The second [3,1]S° level of four electrons on a many-valley donor of charge 10, by projecting the repulsion

In an isotropic effective-mass model, four electrons with spin and valley labels are bound to a fixed charge Z = 10. In the continuum and in effective hartree, H = Σᵢ(pᵢ²/2 − 10/rᵢ) + Σᵢ<ⱼ 1/rᵢⱼ. The sector [3,1]S° has an orbital function of Young symmetry [3,1] (three electrons can share an orbital, but not four), L = 0 and odd parity, with multiplets at E₁ ≤ E₂ ≤ …. Enclose E₂.

Bounds and ranges are rounded outwards (lower ends down, upper ends up), with the blocks' levels rounded down. The shares kept and each step's gap come from the printed numbers.

Without repulsion the orbitals lie at −50/n², and [3,1]S° begins with 1s2p²3p at −80.556; 1s2p²4p at −78.125; 1s2p²5p at −77. So E₂ ≥ −78.125. As Z → ∞ the second level becomes 1s2p²4p. The hydrogenic Slater integrals of 1s2p²4p, in units of Z, are F⁰ = 59/243, G¹ = 112/2187 for 1s2p; F⁰ = 120149/1953125, G¹ = 270144/48828125 for 1s4p; F⁰ = 93/512, F² = 45/512 for 2p²; F⁰ = 1457/26244, F² = 65/6561, G⁰ = 560/177147, G² = 2128/531441 for 2p4p.

For a projector P on pair functions, Cauchy–Schwarz gives 1/r₁₂ ≥ P(P r₁₂ P)⁻¹P (Bazley). With a single function this replaces ⟨1/r₁₂⟩ by 1/⟨r₁₂⟩. At Z = 10 the six pairs of 1s2p²4p [3,1]S° are:
pair | number | ⟨1/r₁₂⟩ | ⟨r₁₂⟩ | share kept
1s2p [1,1]P° | 1/2 | F⁰ − G¹/3 = 2.257 | 0.5381 | 82%
1s2p [2]P° | 3/2 | F⁰ + G¹/3 = 2.599 | 0.5108 | 75%
1s4p [2]P° | 1 | F⁰ + G¹/3 = 0.6336 | 2.305 | 68%
2p² [1,1]Pᵉ | 1 | F⁰ − F²/5 = 1.641 | 0.7219 | 84%
2p4p [1,1]Pᵉ | 1/2 | F⁰ − F²/5 + G⁰ − G²/5 = 0.5590 | 2.363 | 76%
2p4p [2]Pᵉ | 3/2 | F⁰ − F²/5 − G⁰ + G²/5 = 0.5118 | 2.370 | 82%
Summed over pairs, that keeps 6.53 of a repulsion of 8.35.

Let P cover all pairs from 1s, 2p–4p, so that an electron outside this set feels no repulsion. Lower all omitted orbitals of each l to the first of them, written for instance ≥3d (Fox). This comparison Hamiltonian splits into blocks. The inner block, with all four in the set, has nine states, starting at −72.730 and −71.200. The others have infinitely degenerate levels. Here are the lowest few, one for each symmetry of the core, which is named by its largest component:
1s2p [1,1]P° + ≥3d, ≥3d: −60.557 − 50/9 − 50/9 ≥ −71.669
1s2p [2]P° + ≥3d, ≥3d: −60.431 − 50/9 − 50/9 ≥ −71.543
1s2p² [2,1]Pᵉ + ≥5p: −69.525 − 50/25 ≥ −71.525
1s2p3p [3]Pᵉ + ≥5p: −64.371 − 50/25 ≥ −66.371
The first undercuts −71.200, so E₂ ≥ −71.669.

Next we add hydrogenic shells or compact orbitals r^(l+j) exp(−8r), j = 0, 1, …, whose one-electron levels are also replaced by lower bounds. Compact (1,1) means one s and one p in all. At each step E₂ lies above the lesser of the two block columns, and below full CI in the same orbitals, all verified in interval arithmetic. Gaps are relative to 7.665, the best CI energy's rise above −78.125, and times leave out the integrals and the other moves.
step | added | states | inner block's second level | lowest other block | CI | gap | seconds | other moves tried, and their gaps
1 | 1s, 2p–4p | 9 | −71.200 | [1,1]P° + ≥3d, ≥3d at −71.669 | −69.717 | 25% | 0.1 | –
2 | 5p, 3d | 96 | −71.207 | [2,1]Pᵉ + ≥6p at −70.875 | −70.310 | 12% | 0.1 | compact (1,1): 21%
3 | compact (1,1) | 240 | −70.856 | [2,1]Pᵉ + ≥6p at −70.535 | −70.399 | 6.0% | 0.2 | 6p: 11%
4 | compact (2,2,1) | 852 | −70.621 | [2,1]Pᵉ + ≥6p at −70.324 | −70.441 | 2.3% | 0.3 | 6p: 5.7%
5 | compact (3,3,2,1) | 2866 | −70.563 | [2,1]Pᵉ + ≥6p at −70.276 | −70.452 | 1.4% | 1.0 | 6p: 2.2%; 4d: 2.2%
6 | compact (5,4,3,2) | 8076 | −70.535 | [2,1]Pᵉ + ≥6p at −70.255 | −70.456 | 1.0% | 1.9 | 6p: 1.4%; 4d: 1.4%
7 | compact (7,6,5,4,3) | 54188 | −70.506 | [2,1]Pᵉ + ≥6p at −70.231 | −70.460 | 0.60% | 14 | 6p: 0.99%; 4d: 0.95%
Step 2 moves the limiting block's ≥3d to ≥4d for two electrons, worth 50(1/9 − 1/16 + 1/9 − 1/16) = 4.86, and the bound, now set by the inner block, gains 0.462. Thus −70.506 ≤ E₂ ≤ −70.460, from step 7.

These diagnostics are uncertified, and use unrounded values. The last CI state's repulsion of 6.98 comes mainly from the pair symmetries below. The fourth column is the share that the projection misses in each step's own CI state. The last is how far the second inner level, whichever state that then is, falls if this symmetry's repulsion is dropped.
symmetry | pairs | repulsion | missed at steps 1–7 | fall
[2]P° | 2.50 | 3.77 | 21%, 15%, 5.5%, 2.8%, 1.9%, 1.5%, 0.95% | 3.99
[1,1]Pᵉ | 1.50 | 1.60 | 12%, 6.9%, 4.8%, 1.4%, 0.60%, 0.46%, 0.21% | 1.65
[1,1]P° | 0.50 | 1.02 | 11%, 10%, 2.9%, 0.95%, 0.53%, 0.33%, 0.16% | 1.08
[2]Pᵉ | 1.50 | 0.582 | 16%, 2.3%, 1.8%, 1.1%, 0.96%, 0.71%, 0.37% | 0.622
In all 0.043 is missed, 83% of it in [2]P° pairs, against a last gap of 0.046. Traces aside, the CI state (in brackets, the inner block's) has 1.000 (1.000) s and 2.999 (2.999) p electrons, and in unscreened orbitals it includes 58% (59%) 1s2p²4p, 30% (29%) 1s2p²5p, 6.3% (6.3%) 1s2p²3p and 2.3% (2.3%) 1s2p3p4p.

Only a core of unnatural parity couples with a free electron to S°. The [3,1]S° continuum starts at the lowest [2,1]Pᵉ level of three electrons, which a separate calculation puts in [−68.805, −68.804]. So E₂ is bound by 1.655 to 1.702. Step 7's other eigenvalues put E₁ in [−71.903, −71.858]. With the inner block's next level in place of its second, the lower bound on E₃ first clears −70.460 at step 4, with −70.324, and reaches −70.231 at step 7, which proves E₃ − E₂ ≥ 0.229.

Beyond first order, Δ = E₂ + (25/32)Z² − 0.83480Z lies in [−0.729, −0.683]. Projection and CI at other charges give:
Z = 6 (1s, 2p–7p, 3d + 25 compact): E₂ in [−23.818, −23.799], Δ in [−0.702, −0.682]
Z = 18 (1s, 2p–5p + 25 compact): E₂ in [−238.892, −238.778], Δ in [−0.794, −0.679]